Three proposed lower bounds for three attracting masses, 3, 7 and 9

In the 3D continuum (ħ = 1), three particles with masses 3, 7 and 9 have
H = p₁²/6 + p₂²/14 + p₃²/18 − 1/r₁₂ − 3/r₁₃ − 2/r₂₃.
E is the bottom of the spectrum at zero total momentum.
Test these claims.
(a) The local energy of exp(−1.05r₁₂ − 27r₁₃/8 − 63r₂₃/16) is at least its value for a large triangle, where the 1/r terms vanish and no cosine exceeds 1: E ≥ (−1.05 − 81/8 − 63/8 − 4.725 − 2.3625 − 189/32)/4.
(b) The local energy of exp(−2.1r₁₂ − 27r₁₃/4 − 63r₂₃/8) is −19.05 − 4.725·cos θ₁ − 2.3625·cos θ₂ − (189/32)·cos θ₃, with θᵢ the angle at i. A triangle's cosines sum to at most 3/2, at 60°, so E ≥ −19.05 − (4.725 + 2.3625 + 189/32)/2.
(c) E is concave in the inverse masses and couplings, so they may be replaced by their means, 37/189 and 2. Hall and Post's bound then gives E ≥ −(9/8)·2²/(37/189).

Final and intermediate bounds are rounded outwards (lower ones down, upper ones up) unless marked otherwise, with their coefficients rounded in the safe direction. The gap comes from the printed bounds.

1. A trial state. Any state's mean energy bounds E from above. Put r₁₂ = x + y, r₁₃ = x + z, r₂₃ = y + z, with volume r₁₂r₁₃r₂₃ dx dy dz. For the weight exp(−αx − βy − γz), let Π = αβγ. In units of 1/Π³, the overlap (the integral of 1) is 2(α + β + γ)(αβ + αγ + βγ) − 4Π, and the integral of 1/r₁₂ is 2α²β² + (α + β + γ)Π. By parts, ψ = e^(−F) has ⟨p²⟩ = ⟨∇²F⟩/2. Take ψ = exp(−r₁₂ − 2r₁₃ − 5r₂₃/2).
ψ² has (α, β, γ) = (6, 7, 9), Π = 378 and overlap 2·22·159 − 4·378 = 5484. 1/r₁₂ gives 2·42² + 8316 = 11844, 1/r₁₃ gives 2·54² + 8316 = 14148 and 1/r₂₃ gives 2·63² + 8316 = 16254.
Then p₁² gives 11844 + 2·14148 = 40140, p₂² gives 11844 + (5/2)·16254 = 52479 and p₃² gives 2·14148 + (5/2)·16254 = 68931. The kinetic energy is (1/6)·40140 + (1/14)·52479 + (1/18)·68931 = 14268 and the net attraction is 11844 + 3·14148 + 2·16254 = 86796.
Multiplying the exponents by λ gives ⟨H⟩ ≤ 2.6018λ² − 15.827λ. At λ ≈ 3.042, E ≤ −15.827²/(4·2.6018) ≤ −24.06.

2. A bound that holds. Each of these momenta is conjugate to its pair's separation, and is squared using p₁ + p₂ + p₃ = 0:
k₁₂ = 0.6p₁ − 0.4p₂, k₁₂² = 0.6p₁² + 0.4p₂² − 0.24p₃²
k₁₃ = 0.8p₁ − p₃/5, k₁₃² = 0.8p₁² − 0.16p₂² + p₃²/5
k₂₃ = 2p₂/3 − p₃/3, k₂₃² = −2p₁²/9 + 2p₂²/3 + p₃²/3
The kinetic energy is at least 0.0721k₁₂² + 0.184k₁₃² + 0.108k₂₃², term by term:
p₁²: 0.6·0.0721 + 0.8·0.184 − (2/9)·0.108 ≤ 1/6
p₂²: 0.4·0.0721 − 0.16·0.184 + (2/3)·0.108 ≤ 1/14
p₃²: −0.24·0.0721 + 0.2·0.184 + (1/3)·0.108 ≤ 1/18
As ak² − g/r ≥ −g²/(4a), E ≥ −(1/0.0721 + 9/0.184 + 4/0.108)/4 ≥ −24.96.

3. The claims.
(a) comes to −8.02 (rounded down), and is false: the trial state lies at least 16.04 below it. Those exponents are half the cusp values, so −1/(2r₁₂) − 3/(2r₁₃) − 1/r₂₃ is left over and the local energy has no lower bound.
(b) comes to −25.54 (rounded up). That's true, as E ≥ −24.96, but the argument fails. With unequal weights the equilateral triangle isn't the worst: the cosine terms reach 189/32 + 4.725 − 2.3625 ≈ 8.269, not 6.497.
(c) comes to −22.99 (rounded down), and is false: the trial state lies at least 1.07 below it. Concavity runs the other way: the symmetric system is the mean of the six relabellings of this one, so its energy is at least E.

Result: −24.96 ≤ E ≤ −24.06. The gap is 3.7% of the trial state's total binding, 24.06.